A band-filling lower bound for the infinite-U Hubbard model on the chain with third-neighbour bonds at n = 1/2

Spin-½ electrons move on an infinite one-dimensional lattice, and the operators c are projected so that no site is doubly occupied. The bonds are of two types:
  α (first neighbours): j–(j+1), with t = 1
  β (third neighbours): j–(j+3), with t = 0.5
Each site has four bonds.

  H = −Σ_bonds t T_ij,

with T_ij = Σ_σ (c†_iσ c_jσ + h.c.) and n_i = n_i↑ + n_i↓. There are n = 1/2 electrons per site, and e is the ground-state energy per site. How well does Pauli's principle for the projected operators bound e?

Bounds are rounded outwards (lower ones down, upper ones up), and a tiny safety margin can shift even round values. Gaps and percentages come from the printed numbers.

All sites are equivalent, so a ground state averaged over lattice symmetries and spin rotations has ⟨n_iσ⟩ = 1/4. The projected operators obey {c_iσ, c†_jσ} = δ_ij (1 − n_i,−σ), so a level ε of the hopping matrix holds at most 3/4 of an electron of each spin. For any μ,
  e ≥ 0.5μ + 2 avg f(ε), with f = min(0, τ) and τ = (3/4)(ε − μ),
where avg is the mean over the levels.

The band is ε = −2 cos k − cos 3k. Let w sum the products of t over the walks of j steps from the origin to each site. By j:
    1: 1 on (−1), (1); 0.5 on (−3), (3). Σw² = 2.5.
    2: 2.5 on (0); 2 on (−2), (2); 1 on (−4), (4); 0.25 on (−6), (6). Σw² = 16.375.
    3: 6 on (−1), (1); 4.375 on (−3), (3); 2.25 on (−5), (5); 0.75 on (−7), (7); 0.125 on (−9), (9). Σw² = 121.5625.
    4: 16.375 on (0); 14.5 on (−2), (2); 10 on (−4), (4); 5.25 on (−6), (6); 2 on (−8), (8); 0.5 on (−10), (10); 0.0625 on (−12), (12). Σw² ≈ 952.27.
    5: 43.125 on (−1), (1); 35.3125 on (−3), (3); 23.5 on (−5), (5); 12.5 on (−7), (7); 5.15625 on (−9), (9); 1.5625 on (−11), (11); 0.3125 on (−13), (13); 0.03125 on (−15), (15). Σw² ≈ 7688.7.
The moment M_j = avg ε^j is (−1)^j w at the start, and M_2j = Σw². So M_2 = 2.5, M_4 = 16.375, M_6 = 121.5625 and M_8 ≈ 952.27, and odd ones vanish. Numbers marked ≈ are rounded from exact fractions, which the later steps use.

A site's |t| add up to 3, so x = ε/3 lies in [−1, 1], and any polynomial p(x) ≤ f there gives a bound. It suffices that p ≤ 0 and p ≤ τ, which exact root isolation confirms. The mean of x^j is M_j/3^j, shown rounded where it is long.
  μ = −0.6: τ = 0.75ε + 0.45, p = −0.997x² + 0.726x − 0.133, and −0.3 + 2(−0.133 − 0.997 × 5/18) gives e ≥ −1.1199.
  μ = −0.5: τ = 0.75ε + 0.375, p = 0.802x⁴ + 0.368x³ − 1.689x² + 0.569x − 0.052, and −0.25 + 2(−0.052 − 1.689 × 5/18 + 0.802 × 131/648) gives e ≥ −0.9681.
  μ = −0.4: τ = 0.75ε + 0.3, p = −1.328x⁶ − 0.637x⁵ + 2.678x⁴ + 1.086x³ − 2.33x² + 0.498x − 0.029, and −0.2 + 2(−0.029 − 2.33 × 5/18 + 2.678 × 131/648 − 1.328 × 0.16675) gives e ≥ −0.9126.
For the last, with each entry rounded from its exact value:
ε | τ | f | p
−3 | −1.950 | −1.950 | −1.956
−2.25 | −1.388 | −1.388 | −1.409
−1.5 | −0.825 | −0.825 | −0.830
−0.75 | −0.263 | −0.263 | −0.305
0 | 0.300 | 0 | −0.029
0.75 | 0.863 | 0 | −0.024
1.5 | 1.425 | 0 | −0.100
2.25 | 1.988 | 0 | −0.048
3 | 2.550 | 0 | −0.062

Upper bounds come from trial states. Uncorrelated sites, filled at random, have energy 0. A Fermi sea with one fixed spin direction on each site (a net spin of 0.25 per site) gives e ≤ −0.5721. Matrix-product states of bond dimension 16, 40 and 100 give e ≤ −0.7195, −0.7257 and −0.7272. A gap is the distance from a lower bound to −0.7272, relative to the energy 0.7272 gained over the uncorrelated sites.

Higher degrees use longer walks:
highest degree allowed | μ | lower bound | gap | seconds
2 | −0.6 | −1.1199 | 54% | 0.1
4 | −0.5 | −0.9681 | 33% | 0.1
6 | −0.4 | −0.9126 | 25% | 0.1
8 | −0.36 | −0.8859 | 22% | 0.2
12 | −0.3 | −0.8627 | 19% | 0.2
16 | −0.3 | −0.8525 | 17% | 0.3
24 | −0.25 | −0.8435 | 16% | 0.6

Without the projection, the degree-24 bound on the free band is −1.0545, a gap of 45%. The table's last row closes 64% of that.

Anderson's bound instead spreads one cell of H − μN over equivalent terms of an operator h on the sites 0 1 2 3 4 6, numbered from 1, and takes its lowest level over all particle numbers. The best weights, at μ = 0.49, round to
  h = −0.12 T_12 − 0.2 T_23 − 0.37 T_34 − 0.31 T_45 − 0.22 T_14 − 0.13 T_25 − 0.15 T_46 − 0.05 n_1 − 0.11 n_2 − 0.13 n_3 − 0.11 n_4 − 0.11 n_5 + 0.02 n_6.
With 0, 1, 2, … electrons the lowest levels are about 0.00, −0.72, −1.080, −1.080, −1.079, −0.99, −0.49. The proved minimum gives e ≥ −1.0804 + 0.49 × 0.5 = −0.8354. A separate certificate, not shown, has less rounded coefficients, and its own minimum over all particle numbers gives −0.8348.
Below, n varies, and new upper bounds are from mean-field states.
n | no projection | degree 24 | cluster | upper bound
1/8 | −0.3673 | −0.3661 | −0.3751 | −0.3416
1/4 | −0.6852 | −0.6662 | −0.6653 | −0.5251
1/2 | −1.0545 | −0.8435 | −0.8348 | −0.7272
3/4 | −1.1419 | −0.7178 | −0.6191 | −0.5251
7/8 | −1.1551 | −0.5657 | −0.3751 | −0.3416
The cluster beats the degree-24 bound at n = 1/4, 1/2, 3/4 and 7/8.

Result: −0.8348 ≤ e ≤ −0.7272, a gap of 15%. The lower bound comes from the separate certificate for the cluster. The best mean-field energy found, −0.5721, is too high by 0.1551 to 0.2627.